Error bounds on the occupation of π₅ in 1,4-cyclohexadiene

1,4-Cyclohexadiene, C₆H₈, has the SMILES C1=CCC=CC1, whose order numbers its heavy atoms. Its heavy atoms are held planar, with these (x, y, z) in Å and their images under x → −x, y → −y and z → −z: C1 (0, −1.26, −0.67), C3 (0, 0, 1.50), H on C3 (−0.87, 0, 2.18). The other hydrogens lie on the outer bisectors, with C–H = 1.09 Å. π means odd in x. Ĥ is the Coulomb Hamiltonian of 8 π electrons (36 more are frozen) in 8 orbitals: π₁² π₂² π₃² π₄² of Hartree–Fock (RHF) in cc-pVDZ, and the 4 virtual π combinations closest to the STO-3G space. Its rounded integrals define a finite-basis problem, not the continuum one. Energies are in mEh, with totals counted from E(RHF) = −231.852 Eh. The Fock levels are π₁ −591 (33% on H), π₂ −557 (45% on H), π₃ −359, π₄ −329, π₅ 288, π₆ 294, π₇ 639 (48% on H) and π₈ 683 (40% on H). Percentages are uncertified weights of orbitals on atoms (all H together) and, below, of vectors in excitations i → a of the RHF determinant (only the largest are listed).

ψ is the lowest of 480 ¹Ag states (in D₂h), and A is the occupation of π₅, the number of electrons in that orbital. Operators are projected on these states. Enclose ⟨A⟩ in ψ from the means E, a and standard deviations σ, Δ of Ĥ, A in trial states φ: the normalized Møller–Plesset wavefunctions through a given order. A sharp floor under the second level may be used. Bounds are rounded outwards. Widths are taken from the printed bounds; other table entries, intermediate steps and diagnostics use unrounded values.

As an exception, ratios quoted in the text come from the printed numbers. Bounds on sin θ are rounded up, and the worst-case cos θ down.

The one-electron matrix of A has the rounded eigenvalues 0 (×7), 1. Filling the unrounded ones from either end with 4 pairs gives A₋ = 0 ≤ A ≤ A₊ = 2. The determinant is an eigenstate of A, with Δ = 0, and its σ² = 257² is 20% π₃ π₄ → π₅ π₆, 14% π₁ π₂ → π₇ π₈ and 9.0% π₃² → π₆². The second ¹Ag level (23% π₃ π₄ → π₅ π₆), rounded down, is β = 370. A verified Cholesky factorization of Ĥ − β plus a rank-one term proves that only ψ lies below it (this step needs the whole matrix, and is not timed below).

Write ψ = φ cos θ + χ sin θ, with χ ⊥ φ. Any admixture of levels above β adds to the spread of φ's energy, so (Temple, Eckart) tan θ ≤ σ/(β − E), which for order 1 is 106.6/(370 + 55.6): at worst, sin θ = 0.244 and cos θ = 0.9697. If B ⪰ 0 has mean b in φ, Cauchy–Schwarz gives ⟨B⟩ ≥ ⟨ψ|B|φ⟩²/b ≥ (b cos θ − Δ sin θ)²/b for a positive bracket (Weinhold). Here a = 0.020 and Δ = 0.1683. For B = A the bracket is 0.020×0.9697 − 0.1683×0.244 = −0.022, which adds nothing to A₋. For B = 2 − A the bracket is 1.980×0.9697 − 0.1683×0.244 = 1.879, so ⟨A⟩ ≤ 2 − 1.879²/1.980 ≈ 0.22.

The same steps for each trial state, with the milliseconds taken to find it, give:
φ | dimension | ms | E | σ | a | Δ | sin θ ≤ | lower | upper
RHF | 1 | <0.1 | 0.0 | 257 | 0.000 | 0 | 0.572 | A₋ | 0.66
order 1 | 49 | 0.3 | −55.6 | 107 | 0.020 | 0.168 | 0.244 | A₋ | 0.22
order 2 | 327 | 0.5 | −65.5 | 52.2 | 0.041 | 0.240 | 0.119 | A₋ | 0.13
order 3 | 475 | 0.6 | −67.7 | 26.8 | 0.053 | 0.273 | 0.0611 | 0.024 | 0.094
order 4 | 480 | 0.8 | −68.2 | 13.6 | 0.059 | 0.288 | 0.0311 | 0.042 | 0.079
order 6 | 480 | 1 | −68.3 | 3.17 | 0.0629 | 0.297 | 0.00723 | 0.0586 | 0.0673
order 8 | 480 | 1 | −68.3 | 0.613 | 0.0635 | 0.298 | 0.00140 | 0.0626 | 0.0643

The width at order 8 is 2.7% of 0.0635, the distance from RHF's 0 to the uncertified true 0.0635.

Diagonalization (uncertified) gives E₀ = −68.33 and ⟨A⟩ = 0.06347, and locates the slack. For some of the trial states, the table compares the bound on sin θ that an exact E₀ would allow with the true value, and then shows what the error χ is made of and how much it changes ⟨A⟩:
φ | E − E₀ | Eckart's √((E − E₀)/(β − E₀)) | true sin θ | χ | cosine of χ and (A − a)φ | linear term, sin 2θ ⟨χ, Aφ⟩ | ⟨A⟩ − a
order 1 | 13 | 0.18 | 0.13 | 85% doubles | 0.70 | 0.029 | 0.044
order 2 | 2.8 | 0.080 | 0.058 | 70% doubles | 0.69 | 0.019 | 0.022
order 3 | 0.64 | 0.039 | 0.026 | 55% doubles | 0.66 | 0.0096 | 0.010
order 4 | 0.14 | 0.019 | 0.012 | 51% quadruples | 0.62 | 0.0042 | 0.0044
order 6 | 0.0063 | 0.0038 | 0.0022 | 75% quadruples | 0.45 | 0.00058 | 0.00059

At order 2, the bound on sin θ is 2.1 times the truth: it allows for an error only 438 above E₀, while the root-mean-square excitation is 905.

With order 8's sin θ ≤ 0.00140, other observables are bounded too:
observable | range | RHF | a | Δ | lower | upper
electron repulsion, Σ1/r_ij over pairs of the 8 active electrons (in Eh) | [6.06, 9.36] | 6.811 | 6.6903 | 0.422 | 6.6890 | 6.6915
spatial extent, Σr² over the 8 active electrons, about the centre of nuclear charge (in a₀²) | [77.9, 137] | 109.467 | 109.283 | 12.5 | 109.248 | 109.319